BeB⁸⁺ at a bond length of 5, 5dδ state: a lower bound for an excited state, by cutting at its nodes

An electron moves around two fixed nuclei on the z axis: A, of charge 5, at z = −2.5, and B, of charge 4, at z = 2.5. The boron nucleus is A, not B. The electron's distances are a from A and b from B. In atomic units, without the constant Coulomb energy between A and B,
  H = −∇²/2 + V, with V = −5/a − 4/b.
Use the prolate spheroidal coordinates λ = (a + b)/5 and μ = (a − b)/5, and let p = λ² − μ², so that λ ≥ 1, −1 ≤ μ ≤ 1 and V = 2μ/(5p) − 18λ/(5p). The eigenfunctions with angular momentum 2 about the axis can be taken to be (x + iy)² times a function of λ times a function of μ. E is the energy of the one with two nodes in λ and no nodes in μ, named here by its united-atom limit. Numerically, E ≈ −1.00250 (computed). The task is to prove E ≥ −1.003 without a basis set.

With the factor (x + iy)² taken out, 12.5p(H + 1.003) acts as the sum of
  L = −(λ² − 1)∂²/∂λ² − 6λ∂/∂λ + 12.5375λ² − 45λ and
  M = −(1 − μ²)∂²/∂μ² + 6μ∂/∂μ + 5μ − 12.5375μ².
Let F be L's eigenvalue with two nodes, and G be M's with no nodes. If −1.003 is replaced by a higher energy, F + G falls, because p > 0, and it vanishes at E. So the claim is that F + G ≥ 0. Numerically F ≈ 3.4099 and G ≈ −3.3822, so the two lower bounds can afford to lose 0.0277 between them.

To bound an eigenvalue with n nodes, cut the range at any n points. Vanishing there is n conditions, so by the min–max principle the eigenvalue is at least the lowest of the pieces' own lowest eigenvalues, for functions that vanish at the cuts. Nothing is lost if the cuts are at the true nodes. By Barta's inequality, a piece's lowest eigenvalue is at least the infimum of w = Lφ/φ, or Mφ/φ, for any smooth φ that is positive inside it. Take φ to be exp(−S) times a factor that vanishes at the cuts, with separate coefficients in S on each piece. Each round works on one variable, and first tries moving its cuts, if any are free to move. If there are none, or that wins back too little of the loss, it adds a term instead. The terms to try are drawn at random from a short list, with some constants sized from the computed mean of λ on its outermost piece. They are judged by the total over the pieces, since moving the cuts can share out a gain. Optimized values are only computed. The losses come from the printed numbers, as does the final percentage, which is rounded up.

A hydrogen-like 5d orbital with this energy has its radial nodes at r ≈ 1.54 and 3.41. At that distance from the axis in the midplane, λ = √(1 + 0.16r²), so first cut at λ = 1.2 and 1.7. With only λ in S, some piece has no bound (computed), so include ln(λ) too.
On 1 ≤ λ ≤ 1.2, with φ = (1.2 − λ) exp(−αλ − β ln(λ)),
  w = −β(λ² − 1)/λ² + 6β + (6α − 45)λ + 12.5375λ² − 2β(λ² − 1)/(λ(1.2 − λ)) − 2α(λ² − 1)/(1.2 − λ) + 6λ/(1.2 − λ) − (β/λ + α)²(λ² − 1).
The best choice is α ≈ 12.4 and β ≈ −5.50, for which inf w ≈ 38.9.
On 1.2 ≤ λ ≤ 1.7, with φ = (1.7 − λ)(λ − 1.2) exp(−αλ − β ln(λ)),
  w = −β(λ² − 1)/λ² + 6β + (6α − 45)λ + 12.5375λ² + 2β(2.9 − 2λ)(λ² − 1)/(λ(1.7 − λ)(λ − 1.2)) − (2 + 17.4λ − 14λ²)/((1.7 − λ)(λ − 1.2)) + 2α(2.9 − 2λ)(λ² − 1)/((1.7 − λ)(λ − 1.2)) − (β/λ + α)²(λ² − 1).
The best choice is α ≈ −1.83 and β ≈ 9.62, for which inf w ≈ 7.6.
On λ ≥ 1.7, with φ = (λ − 1.7) exp(−αλ − β ln(λ)),
  w = −β(λ² − 1)/λ² + 6β + (6α − 45)λ + 12.5375λ² + 2β(λ² − 1)/(λ(λ − 1.7)) + 2α(λ² − 1)/(λ − 1.7) − 6λ/(λ − 1.7) − (β/λ + α)²(λ² − 1).
The best choice is α ≈ 3.11 and β ≈ −0.684, for which inf w ≈ −14.8.

μ needs no cut.
On −1 ≤ μ ≤ 1, with φ = exp(−αμ),
  w = −α²(1 − μ²) + (5 − 6α)μ − 12.5375μ².
The best choice is α ≈ 0.833, for which inf w ≈ −12.5.

Round 1. The bounds lose 18 on F and 9.1 on G, so work on F. The lowest piece is λ ≥ 1.7. A piece's level rises as it shrinks, so adjust the cuts numerically, towards equal bounds. Rounded, the new cuts are at λ = 1.424 and 2.197, and inf w on the pieces is 2.73, 2.76 and 2.74.

Round 2. The bounds lose 0.68 on F and 9.1 on G, so work on G. The best S is about 0.833μ, for which w is −10.3, −3.7, −0.7, −2.6 and −8.3 at μ = −0.9, −0.5, 0, 0.4 and 0.8. Try another term in S:
  term | inf w
  1/(2 + μ) | −5.585
  μ² | −3.907
  1/(2 − μ) | −3.489
  μ³ | −12.537
Keep 1/(2 − μ), so that S = αμ + β/(2 − μ).

Round 3. The bounds lose 0.68 on F and 0.11 on G, so work on F. An attempt to move the cuts gains little. The piece whose bound is furthest below its own computed level is λ ≥ 2.197, where the best S is about 3.5408λ − 3.04 ln(λ), for which w is 25.66, 4.03, 3.82, 12.96 and 31.12 at λ = 2.3, 2.6, 3.3, 5.1 and 8.6. Try another term in S:
  term | inf w on each piece
  1/λ | 2.87, 2.77, 4.24
  1/(1 + λ) | 2.87, 2.78, 4.13
  1/(5 + λ) | 2.88, 2.77, 4.20
  λ² | 2.88, 2.77, 2.74
On the unbounded piece, λ² or λ³ would send w to −∞, so neither is ever used there, and the last entry in such a row is just the old bound.
Keep 1/λ, which has the highest total, so that S = αλ + β ln(λ) + γ/λ.

Round 4. The bounds lose 0.64 on F and 0.11 on G, so work on F. The lowest piece is 1.424 ≤ λ ≤ 2.197. A piece's level rises as it shrinks, so adjust the cuts numerically, towards equal bounds. Rounded, the new cuts are at λ = 1.4179 and 2.1774, and inf w on the pieces is 3.360, 3.355 and 3.361.

Round 5. The bounds lose 0.055 on F and 0.11 on G, so work on G. The best S is about 3.327μ − 8.8/(2 − μ), for which w is −3.47, −3.48, −3.47, −3.36 and 2.88 at μ = −0.9, −0.5, 0, 0.4 and 0.8. Try another term in S:
  term | inf w
  ln(2 − μ) | −3.446
  μ⁶ | −3.488
  ln(1 + μ²) | −3.474
  ln(2 + μ) | −3.486
Keep ln(2 − μ), so that S = αμ + β/(2 − μ) + γ ln(2 − μ).

Round 6. The bounds lose 0.055 on F and 0.064 on G, so work on G. The best S is about 4.3495μ − 1.73/(2 − μ) + 5.3 ln(2 − μ), for which w is −3.314, −3.438, −3.363, −3.431 and −0.560 at μ = −0.9, −0.5, 0, 0.4 and 0.8. Try another term in S:
  term | inf w
  μ⁴ | −3.4173
  μ⁶ | −3.4339
  μ³ | −3.4042
  ln(1 + μ²) | −3.4003
Keep ln(1 + μ²), so that S = αμ + β/(2 − μ) + γ ln(2 − μ) + δ ln(1 + μ²).

Round 7. The bounds lose 0.055 on F and 0.018 on G, so work on F. An attempt to move the cuts gains little. The piece whose bound is furthest below its own computed level is λ ≥ 2.1774, where the best S is about 2.9446λ + 2.02 ln(λ) + 9.7/λ, for which w is 25.885, 3.363, 3.368, 9.175 and 81.055 at λ = 2.2, 2.6, 3.3, 5.1 and 8.6. Try another term in S:
  term | inf w on each piece
  ln(5 + λ) | 3.375, 3.355, 3.383
  λ² | 3.376, 3.355, 3.361
  λ³ | 3.376, 3.355, 3.361
Keep ln(5 + λ), which has the highest total, so that S = αλ + β ln(λ) + γ/λ + δ ln(5 + λ).

Round 8. The bounds lose 0.055 on F and 0.018 on G, so work on F. The lowest piece is 1.4179 ≤ λ ≤ 2.1774. A piece's level rises as it shrinks, so adjust the cuts numerically, towards equal bounds. Rounded, the new cuts are at λ = 1.41792 and 2.17718, and inf w on the pieces is 3.374, 3.373 and 3.374.

Round 9. The bounds lose 0.037 on F and 0.018 on G, so work on F. An attempt to move the cuts gains little. The piece whose bound is furthest below its own computed level is λ ≥ 2.17718, where the best S is about 3.54055λ + 5.827 ln(λ) + 12.87/λ − 12.1 ln(5 + λ), for which w is 22.532, 3.376, 3.376, 7.392 and 42.684 at λ = 2.2, 2.6, 3.3, 5.1 and 8.6. Try another term in S:
  term | inf w on each piece
  1/(5 + λ) | set aside, as the coefficients grow too large
  ln(1 + λ) | 3.377, 3.373, 3.458
  1/(1 + λ) | set aside, as the coefficients grow too large
Keep ln(1 + λ), which has the highest total of the rest, so that S = αλ + β ln(λ) + γ/λ + δ ln(5 + λ) + η ln(1 + λ).

Round 10. The bounds lose 0.037 on F and 0.018 on G, so work on F. The lowest piece is 1.41792 ≤ λ ≤ 2.17718. A piece's level rises as it shrinks, so adjust the cuts numerically, towards equal bounds. Rounded, the new cuts are at λ = 1.41756 and 2.17603, and inf w on the pieces is 3.4061, 3.4070 and 3.4064.

The bounds are now about 3.4061 and −3.4003, whose sum is safely positive. So it is enough to prove F ≥ 3.403 and G ≥ −3.403. On each piece, try subsets of the terms, and keep the fewest that leave room for rounding. Round their coefficients one at a time, optimizing the rest again. With these rounded coefficients, each piece's inequality is one for a polynomial on an interval, and is proved by Bernstein subdivision:
  1 ≤ λ ≤ 1.41756: φ = (1.41756 − λ) exp(−S) with S = 127.2876λ − 138.47 ln(λ) − 28.1/λ − 1580 ln(5 + λ) + 500 ln(1 + λ) gives w ≥ 3.403
  1.41756 ≤ λ ≤ 2.17603: φ = (2.17603 − λ)(λ − 1.41756) exp(−S) with S = 3.4207λ + 2.2 ln(5 + λ) − 2.1 ln(1 + λ) gives w ≥ 3.403
  λ ≥ 2.17603: φ = (λ − 2.17603) exp(−S) with S = 256.794 ln(λ) + 117.74/λ + 180.2 ln(5 + λ) − 370 ln(1 + λ) gives w ≥ 3.403
  −1 ≤ μ ≤ 1: φ = exp(−S) with S = 4.033μ + 5.48 ln(2 − μ) − 0.15 ln(1 + μ²) gives w ≥ −3.403
Hence F + G ≥ 0, and E ≥ −1.003, which is within 0.050% of the computed E.